The third electron miniband of an InGaAs-based superlattice with four layers in 11.8 nm

At zero in-plane momentum, an electron's envelope u(z) has H = −(d/dz) p (d/dz) + V, with p = (38.1/m) meV nm² for a relative mass m. These model layers repeat without end:

layer | material | d (nm) | V (meV) | m
1 | In0.52Al0.48As | 2.5 | 520 | 0.075
2 | In0.53Ga0.47As | 3.5 | 0 | 0.043
3 | In0.52Al0.48As | 0.8 | 520 | 0.075
4 | In0.53Ga0.47As | 5 | 0 | 0.043

Enclose miniband 3 for all Bloch vectors, in meV.

All bounds are rounded outwards (lower ones down, upper ones up). Widths, gaps and percentages come from the printed bounds.

A free (Neumann) cut lets u jump, so it can only lower the levels. A hard (Dirichlet) one forces u = 0, and can only raise them. Neither leaves any dependence on the Bloch vector. Cutting all four interfaces leaves boxes with levels V + p(jπ/d)², from j = 0 if free and j = 1 if hard. Here p ≈ 508.0, 886.05, 508.0, 886.05 and pπ²/d² ≈ 802.2, 713.9, 7834, 349.8. Rounded outwards, the free levels start 0, 0, 349, 520 and the hard ones 350, 714, 1323, 1400.

Cutting through the middles of layers 1 and 3 leaves two wells.

between layers | lowest free levels ≥ | lowest hard levels ≤
1 and 3 | 119.1, 614.3 | 285.1, 1196.7
3 and 1 | 81.8, 412.2, 961.9 | 175.0, 723.5, 1656.4

Sorted, these put miniband 3 in [412.2, 723.5] and miniband 4 above 614.3, which doesn't separate them.

Each level is certified by a count. A layer's solution with end values u and w gives ⟨H − E⟩ = a(u² + w²) − 2buw, where q = √(|E − V|/p), a = pq cot qd and b = pq/sin qd (hyperbolic if E < V). Adding these forms gives an exact Schur complement, a cyclic matrix in which neighbouring interfaces couple by −b (the last by +b if u is antiperiodic). So the levels below E number Σ ⌊qd/π⌋, over layers with E > V, plus that matrix's negative pivots (Wittrick–Williams).

By Floquet theory the bottom of miniband 3 is the third periodic level. At E = 479.2, with p and q unrounded in the later columns:

layer | E − V | q | qd | a | b
1 | −40.8 | 0.2834 | 0.708 | 236.1140 | 187.1455
2 | 479.2 | 0.7354 | 2.574 | −1021.8684 | 1211.9441
3 | −40.8 | 0.2834 | 0.227 | 645.8429 | 629.5924
4 | 479.2 | 0.7354 | 3.677 | 1098.3179 | −1277.0653

From the interface before layer 1, the diagonal is 1334.4319, −785.7544, −376.0255, 1744.1608 and the corner entry 1277.0653. These rounded entries have pivots 1334, −812, 1433, 0.072, of the same signs as the exact ones, so the count is 1 + 1 = 2 and the bottom is above 479.2.

The top of miniband 3 is the third antiperiodic level. At E = 571.4:

layer | E − V | q | qd | a | b
1 | 51.4 | 0.3181 | 0.795 | 158.44 | 226.31
2 | 571.4 | 0.8030 | 2.811 | −2071.10 | 2189.92
3 | 51.4 | 0.3181 | 0.254 | 621.23 | 641.91
4 | 571.4 | 0.8030 | 4.015 | 595.86 | −928.08

From the interface before layer 1, the diagonal is 754.30, −1912.66, −1449.87, 1217.09 and the corner entry −928.08. These rounded entries have pivots 754, −1981, 972, −0.50, of the same signs as the exact ones, so the count is 1 + 2 = 3 and the top is below 571.4.

Bisecting on the same count gives the levels for each choice of cut:

cut at | bottom ≥ | top ≤ | excess over the last row's width | time
every interface | 349 | 1323 | 957% | –
every barrier | 412.2 | 723.5 | 238% | 0.3 s
middle of layer 1 only | 475 | 580 | 14% | 71 ms on average
middle of layer 2 only | 236 | 718 | 423% | –
middle of layer 3 only | 443 | 640 | 114% | –
middle of layer 4 only | 247 | 576 | 257% | –
no cut | 479.21 | 571.32 | – | 37 ms

The free cut in layer 3 loses about 36 at the bottom. Adding γu² just after it and subtracting γu² just before it changes nothing in the uncut crystal, but makes the bound 469.37 at γ = 150, 479.20 at γ = 290 and 429.65 at γ = 590 meV nm. These γ are chosen from the uncut crystal's edge state, as about half, once and twice its p(du/dz)/u ≈ 293 there.

With no cut, the bottom is also at most 479.22 and the top at least 571.31, so the width lies in [92.09, 92.11]. Miniband 2 ends in [230.57, 230.58], so the gap below lies in [248.63, 248.65]. Miniband 4 starts in [755.85, 755.86], so the gap above lies in [184.53, 184.55].